Weighted clusters for the spin-1/2 XXZ model on the pendant-spin CdSO₄ net, J = (1, 1, 1), Δ = 0.5

Spins 1/2 sit on the infinite CdSO₄ net with one extra site hanging from every site. Its 3D cell has four sites (A1, A2, B1, B2), and A1(1,0,0) is A1 shifted by (1,0,0) cells. Each cell's six bonds form three symmetry classes:
class 1, J₁ = 1: A1–A1(1,0,0), A2–A2(0,1,0) (making chains)
class 2, J₂ = 1: A1–A2, A1–A2(0,0,1) (making chains)
class 3, J₃ = 1: A1–B2, A2–B1 (to the pendant sites, making dimers)
H = Σ J (SˣᵢSˣⱼ + SʸᵢSʸⱼ + Δ SᶻᵢSᶻⱼ) counts each bond once, with Δ = 0.5 and ħ = 1. Bound the ground-state energy per site, e.

Bounds are rounded outwards (lower ones down, upper ones up). Unless stated otherwise, gaps and percentages come from the printed numbers.

Let t₁, t₂, t₃ be the means of ⟨SˣSˣ + SʸSʸ⟩ over each class and z₁, z₂, z₃ those of ⟨SᶻSᶻ⟩ over each class. Then e = 0.5 t₁ + 0.5 t₂ + 0.5 t₃ + 0.25 z₁ + 0.25 z₂ + 0.25 z₃. One bond splits by its total Sᶻ, with levels −0.625, 0.375, 0.125. Term by term, e ≥ −(3/2) × 0.625 = −0.9375.

Any state bounds e from above. These repeat a unit along the given cell vectors, perhaps with commuting or disjoint gates on top, so that interval arithmetic can evaluate them on the infinite lattice.
optimized unit | repeated by | e ≤
eight unentangled spins | (1,1,0) (1,−1,0) (0,0,1) | −0.375 + 10⁻⁶
eight spins with 12 commuting gates exp(−iθSᶻSᶻ), one a bond, in local axes | (1,1,0) (1,−1,0) (0,0,1) | −0.4397
one 16-site cluster | (2,0,0) (0,2,0) (0,0,1) | −0.4274
one 16-site cluster joined by two 4-site gates | (2,0,0) (1,1,1) (0,2,0) | −0.4391

For Anderson's cluster bound, spread one cell's total couplings, 2 for t₁, 2 for t₂, 2 for t₃, 1 for z₁, 1 for z₂ and 1 for z₃, over the matching terms in a cluster, to make an operator W. Averaged over its symmetry copies, ⟨W⟩ = 4e in the ground state, so e ≥ λ/4 for its lowest eigenvalue λ. The weights can be tuned, and other terms added with weights that cancel over equivalent places, since neither changes that average. These are five of 38 clusters tried with tuned weights, each the best trade-off of bound and simplicity in its size range, except IV, picked as a weaker contrast:
I, A1 with its five neighbours and one further site: A1, A1(−1,0,0), A1(1,0,0), A2, A2(0,0,1), B2, B2(−1,0,0)
II, a class-3 bond with its four neighbours and three further sites: A1, B2, A1(−1,0,0), A1(1,0,0), A2, A2(0,0,1), B2(−1,0,0), B1, B1(0,0,1)
III, a class-3 bond with its four neighbours and six further sites: A1, B2, A1(−1,0,0), A1(1,0,0), A2, A2(0,0,1), B2(−1,0,0), B2(1,0,0), B1, B1(0,0,1), A2(−1,0,0), A2(−1,0,1)
IV, B1 with its one neighbour and ten further sites: B1, A2, A1, A1(0,0,−1), A2(0,1,0), A2(0,−1,0), B1(0,1,0), B1(0,−1,0), A2(0,0,1), A2(0,0,−1), A2(0,2,0), A2(0,−2,0)
V, A1 with its five neighbours and eight further sites: A1, B2, A1(1,0,0), A1(−1,0,0), A2, A2(0,0,1), B1, B1(0,0,1), B2(1,0,0), B2(−1,0,0), A2(1,0,0), A2(−1,0,0), A2(1,0,1), A2(−1,0,1)

The table has certified lower bounds on e, with the number of free weights in brackets. The gap is from a row's best bound to the best trial state's energy, relative to that energy's magnitude, 0.4397.
cluster | sites | bonds by class | equal weights | tuned weights | added pair terms | added four-site terms | gap | seconds
I | 7 | 2+2+2 | −0.5185 | −0.4898 (4) | −0.4856 (10) | −0.4853 (46) | 10% | 0.4
II | 9 | 2+2+4 | −0.5118 | −0.4823 (6) | −0.4722 (16) | not run | 7.4% | 0.6
III | 12 | 2+4+5 | −0.5126 | −0.4753 (10) | −0.4644 (38) | not run | 5.6% | 4
IV | 12 | 4+4+3 | −0.5552 | −0.4824 (6) | −0.4714 (16) | not run | 7.2% | 3
V | 14 | 2+6+5 | −0.5110 | −0.4724 (6) | −0.4624 (18) | not run | 5.2% | 7
On V, tuned weights close 54% of the gap from −0.5110 and added pair terms 14%.

Number the sites of III from 1 to 12. Each row's terms share its weight evenly.
for | terms | equal weight | mean in a ground state of that W | tuned weight
t₁ | 1–3 | 1 | −0.259 | 1.26
t₁ | 1–4 | 1 | −0.315 | 0.74
t₂ | 1–5, 1–6 | 1 | −0.166 | 1.87
t₂ | 3–11, 3–12 | 1 | −0.309 | 0.13
t₃ | 1–2 | 0.4 | −0.266 | 1.28
t₃ | 3–7 | 0.4 | −0.286 | 0.34
t₃ | 4–8 | 0.4 | −0.349 | 0.14
t₃ | 5–9, 6–10 | 0.8 | −0.455 | 0.24
z₁ | 1–3 | 0.5 | −0.072 | 0.29
z₁ | 1–4 | 0.5 | −0.109 | 0.71
z₂ | 1–5, 1–6 | 0.5 | −0.036 | 0.52
z₂ | 3–11, 3–12 | 0.5 | −0.073 | 0.48
z₃ | 1–2 | 0.2 | −0.064 | 0.54
z₃ | 3–7 | 0.2 | −0.051 | 0.12
z₃ | 4–8 | 0.2 | −0.127 | 0.08
z₃ | 5–9, 6–10 | 0.4 | −0.208 | 0.26
Equal weights let t₃ be −0.455 on 5–9 but −0.266 on the equivalent 1–2. Tuning gives these two terms the weights 0.12 and 1.3, and both means become −0.326 in a mixture of the tuned W's lowest states. For total Sᶻ = 0, 1, 2, 3, 4, W's lowest levels are −1.9011, −1.9015, −1.8704, −1.7738, −1.5670, and no other sector goes below the least of them. With these rounded weights, interval Cholesky factorization proves W ≥ −1.9016, so e ≥ −0.4754. The table's −0.4753 comes from a separate certificate, with the weights tuned to seven decimals.

That optimum still tells apart operators that the lattice makes equivalent. Added terms equalize the sets (a), (b) and (c) in turn, each the best of up to four tried, using seven of the 28 further free weights.
set | added terms | mean just before its turn | weight
(a) | SˣSˣ + SʸSʸ on 1–9, 1–10 | 0.201 | −0.59
(a) | SˣSˣ + SʸSʸ on 2–5, 2–6 | 0.258 | 0.53
(a) | SˣSˣ + SʸSʸ on 7–11, 7–12 | 0.252 | 0.06
(b) | SˣSˣ + SʸSʸ on 1–7 | 0.223 | −0.18
(b) | SˣSˣ + SʸSʸ on 1–8 | 0.203 | −0.28
(b) | SˣSˣ + SʸSʸ on 2–3 | 0.243 | 0.21
(b) | SˣSˣ + SʸSʸ on 2–4 | 0.244 | 0.25
(c) | SˣSˣ + SʸSʸ on 1–11, 1–12 | 0.194 | −0.33
(c) | SˣSˣ + SʸSʸ on 3–5, 3–6 | 0.220 | 0.15
(c) | SˣSˣ + SʸSʸ on 4–5, 4–6 | 0.223 | 0.18
The 16 earlier weights are now 1.01, 0.99, 2.07, −0.07, 2.07, 0.13, −0.04, −0.16, 0.54, 0.46, 0.71, 0.29, 0.13, 0.03, 0.25, 0.59. With this rounding, W ≥ −1.8658, so e ≥ −0.4665, a gain of 0.0089. With unrounded weights, the three steps bring 61%, 26% and 14% of the gain (101% in all, owing to rounding). The table's −0.4644 comes from a separate certificate, with all 38 free weights tuned to seven decimals.

The best lower bound is the table's entry for V with added pair terms, whose certificate isn't printed. So −0.4624 ≤ e ≤ −0.4397, which is 0.0647 to 0.0874 below the unentangled state's −0.375. Quantum Monte Carlo on 1024 sites at temperature 1/40 gives an uncertified −0.4450 ± 0.0001, 77% of the way from the lower bound to the upper.
uncertified mean | optimum of cluster V | best trial state | difference × coefficient in e
t₁ | −0.2490 | −0.2394 | 0.0048
t₂ | −0.2492 | −0.2394 | 0.0049
t₃ | −0.3343 | −0.3213 | 0.0065
z₁ | −0.0440 | −0.0371 | 0.0017
z₂ | −0.0414 | −0.0371 | 0.0011
z₃ | −0.0988 | −0.0848 | 0.0035
The last column adds up to 0.0225, which differs from cluster V's gap of 0.0227 owing to rounding.

Retuning cluster III, without added terms, at other values of Δ gives these bounds, beside some of its uncertified means:
Δ | e ≥ | z₁ | z₂ | z₃
−0.1 | −0.4243 | −0.05 | −0.04 | −0.06
0.1 | −0.4398 | −0.05 | −0.04 | −0.07
0.3 | −0.4569 | −0.06 | −0.04 | −0.08
0.7 | −0.4953 | −0.06 | −0.05 | −0.10
0.9 | −0.5194 | −0.08 | −0.08 | −0.13
1.3 | −0.6046 | −0.17 | −0.17 | −0.21
Used as a trial state at another Δ, the original ground state has energy e + (0.5 z₁ + 0.5 z₂ + 0.5 z₃)(Δ − 0.5), which can't be below that row's bound. Since e ≤ −0.4397, Δ = 0.9 gives 0.5 z₁ + 0.5 z₂ + 0.5 z₃ ≥ (−0.5194 + 0.4397)/0.4 ≥ −0.200 and Δ = −0.1 gives 0.5 z₁ + 0.5 z₂ + 0.5 z₃ ≤ (−0.4243 + 0.4397)/(−0.6) ≤ −0.025.